Gap of a valence-bond solid of spins 3/2, 1 and 2

An infinite chain repeats the sites A, B, C, D, E, F, of spins 3/2, 1, 3/2, 3/2, 3/2, 2. H = Σhᵢ has P(5/2) on AB, P(5/2) on BC, P(2) + P(3) on CD, P(3) on DE, P(5/2) + P(7/2) on EF and P(5/2) + P(7/2) on FA, where P(J) projects two neighbours on total spin J. Bound the bulk gap Δ.

All bounds are rounded outwards (lower ones down, upper ones up). The percentage width comes from the printed bounds, as does the percentage after “at least”, which is rounded down.

The ground state Ω has n = 1, 1, 2, 1, 2, 2 spin-½ singlets on AB, BC, CD, DE, EF, FA, which caps J at 3/2, 3/2, 1, 2, 3/2, 3/2, and is unique by the AKLT argument. With x = Sᵢ·Sᵢ₊₁:
AB, BC: J = 1/2, 3/2, 5/2 has x = −5/2, −1, 3/2, so h = (2x + 5)(x + 1)/20
CD: J = 0, 1, 2, 3 has x = −15/4, −11/4, −3/4, 9/4, so h = −(4x + 15)(4x + 11)(x − 3)/360
DE: J = 0, 1, 2, 3 has x = −15/4, −11/4, −3/4, 9/4, so h = (4x + 15)(4x + 11)(4x + 3)/5760
EF, FA: J = 1/2, 3/2, 5/2, 7/2 has x = −9/2, −3, −1/2, 3, so h = −(2x + 9)(x + 3)(x − 4)/90

Upper bounds. The single mode ΣuᵢSᵢᶻΩ is orthogonal to Ω. Sᵢᶻ raises a bond's total spin J by at most 1, so the bond costs K|uᵢ − uᵢ₊₁|², with K the product of the top J's probability, the mean squared matrix element and the first penalty. Correlations are ⟨SᵢᶻSⱼᶻ⟩ = (Sᵢ+1)(Sⱼ+1)/3 times −n/(n+2) for each bond between.
bond | J: probability | squared element | K | −n/(n+2)
AB | 1/2: 4/9, 3/2: 5/9 | 3/2 → 5/2: 3/10 | 1/6 | −1/3
BC | 1/2: 4/9, 3/2: 5/9 | 3/2 → 5/2: 3/10 | 1/6 | −1/3
CD | 0: 3/8, 1: 5/8 | 1 → 2: 2/3 | 5/12 | −1/2
DE | 0: 1/6, 1: 5/12, 2: 5/12 | 2 → 3: 7/20 | 7/48 | −1/3
EF | 1/2: 1/2, 3/2: 1/2 | 3/2 → 5/2: 7/10 | 7/20 | −1/2
FA | 1/2: 1/2, 3/2: 1/2 | 3/2 → 5/2: 7/10 | 7/20 | −1/2
For uᵢ = (−1)ⁱ a cell has energy 383/60 and squared norm 3295/129, so Δ ≤ 0.250. Multiplying uᵢ by 3, 3, 1, 3, 4, 2 on A, B, C, D, E, F changes these to 10519/240 and 463207/2580, so Δ ≤ 0.245. Optimizing a plane wave that alters Ω's matrix-product tensors on 1, 2, 3 sites (22, 81, 296 parameters, 0.4 s) gives Δ ≤ 0.243, 0.2135, 0.2117 at a phase per cell of 0. On 2 sites, waves with Sᶻ = 0, 1, 2 give 0.2135, 0.2135, 0.564.

On three sites the penalized spins of the two bonds overlap by 6j symbols. The lowest sectors of h₁ + h₂ with several states in which both bonds can be penalized:
sites | total spin | bond spins | overlaps | least nonzero level
ABC | 1 | 5/2 × 5/2 | [[1/10]] | 9/10
ABC | 2 | 5/2 × 5/2 | [[3/10]] | 7/10
ABC | 3 | 5/2 × 5/2 | [[3/5]] | 2/5
BCD | 1 | 5/2 × 2 | [[√5/10]] | 20E² − 40E + 19 = 0, E = (10 − √5)/10
BCD | 2 | 5/2 × 2,3 | [[√35/10,√2/10]] | (E − 1)(100E² − 200E + 63) = 0, E = (10 − √37)/10
BCD | 3 | 5/2 × 2,3 | [[2√5/5,√5/5]] | 1
CDE | 3/2 | 2,3 × 3 | [[√35/20], [1/20]] | 7/10
CDE | 5/2 | 2,3 × 3 | [[√10/5], [1/5]] | (E − 1)(25E² − 50E + 14) = 0, E = (5 − √11)/5
CDE | 7/2 | 2,3 × 3 | [[√3/2], [1/2]] | 1
DEF | 1 | 3 × 5/2 | [[√2/10]] | 50E² − 100E + 49 = 0, E = (10 − √2)/10
DEF | 2 | 3 × 5/2,7/2 | [[3√21/35,√7/35]] | 3/5
DEF | 3 | 3 × 5/2,7/2 | [[9√7/35,√70/35]] | (E − 1)(25E² − 50E + 12) = 0, E = (5 − √13)/5
EFA | 1 | 5/2 × 5/2 | [[3/10]] | 7/10
EFA | 2 | 5/2,7/2 × 5/2,7/2 | [[47/70,4√3/35], [4√3/35,1/35]] | (50E² − 65E + 14)(50E² − 135E + 84) = 0, E = (13 − √57)/20
EFA | 3 | 5/2,7/2 × 5/2,7/2 | [[23/35,6√10/35], [6√10/35,1/7]] | 4/5
FAB has the same least levels as CDE.
Over all sectors, listed or not, the nonzero levels are at least 2/5 on ABC; 0.3917 on BCD; 0.3366 on CDE and FAB; 0.2788 on DEF; 0.2725 on EFA. As H² ≥ Σ(hᵢ + hᵢ₊₁)² − Σhᵢ², and h² is at most its largest weight times h, H² ≥ γH holds with γ, set by EF, equal to 0.2788 + 0.2725 − 1, which is not positive.

Lower bounds. Let εₘ be the least nonzero level of m consecutive terms with open ends. Terms more than 1 apart commute, so their products are ≥ 0, and ‖h‖ ≤ 1. Squaring the block and adding its translates, as Knabe did, then gives Δ ≥ (mεₘ − 1)/(m − 1). Gosset and Mozgunov's weights j(m + 1 − j) on the terms give (28/27)(ε₆ − 3/28) at m = 6. More flexibly, a semidefinite program makes Σᵢⱼhᵢhⱼ/(m − |i − j|) − γΣhᵢ/m + Y⊗1 − 1⊗Y ≥ 0 on the block, where Y acts on the excited states of m − 1 terms, within each total spin. Over all translates Y cancels and only distant products are missing, so H² ≥ γH and Δ ≥ γ.
m | largest matrix | εₘ ≥ | its total spin and sites | Knabe | Gosset–Mozgunov | unknowns in Y | γ | seconds
2 | 4 | 0.2725 | 2, EFA | none | none | 9 | fails (≈ −0.34) | 0.07
3 | 12 | 0.2479 | 3/2, DEFA | none | none | 96 | 0.134 | 0.3
4 | 40 | 0.2270 | 5/2, DEFAB | none | 9/280 | 1030 | 0.2060 | 2
5 | 110 | 0.2301 | 1, DEFABC | 0.0376 | 0.0954 | – | not run | 0.2
6 | 451 | 0.2259 | 2, BCDEFAB | 0.0710 | 0.123 | – | not run | 2

What mattered at m = 4. Each version of that inequality is limited by a worst block state (uncertified), whose products at distance 0, 1, … add up to about the best γ, in units of its energy. With Y = 0 it has 17, 39, 32, 12% of its energy on successive terms, whereas Y forces equal shares, on average over where the block starts.
version | % of its energy in the leading parts of h | products by distance | γ
Y = 0 | EF(5/2): 38, FA(5/2): 31, DE(3): 17, AB(5/2): 12, the rest: 2 | 1.0000, −1.1036, 0.1254, 0.0018 | 0.0236
no products beyond distance 1 | EF(5/2): 26, FA(5/2): 22, DE(3): 19, AB(5/2): 12, the rest: 21 | 1.000, −1.025 | none
full | EF(5/2): 26, FA(5/2): 23, DE(3): 18, AB(5/2): 12, the rest: 21 | 1.000, −0.902, 0.105, 0.003 | 0.2060

So 0.2060 ≤ Δ ≤ 0.2117, a width of 2.7% of the upper bound. The bound from the best explicit u above is too high by at least 15%.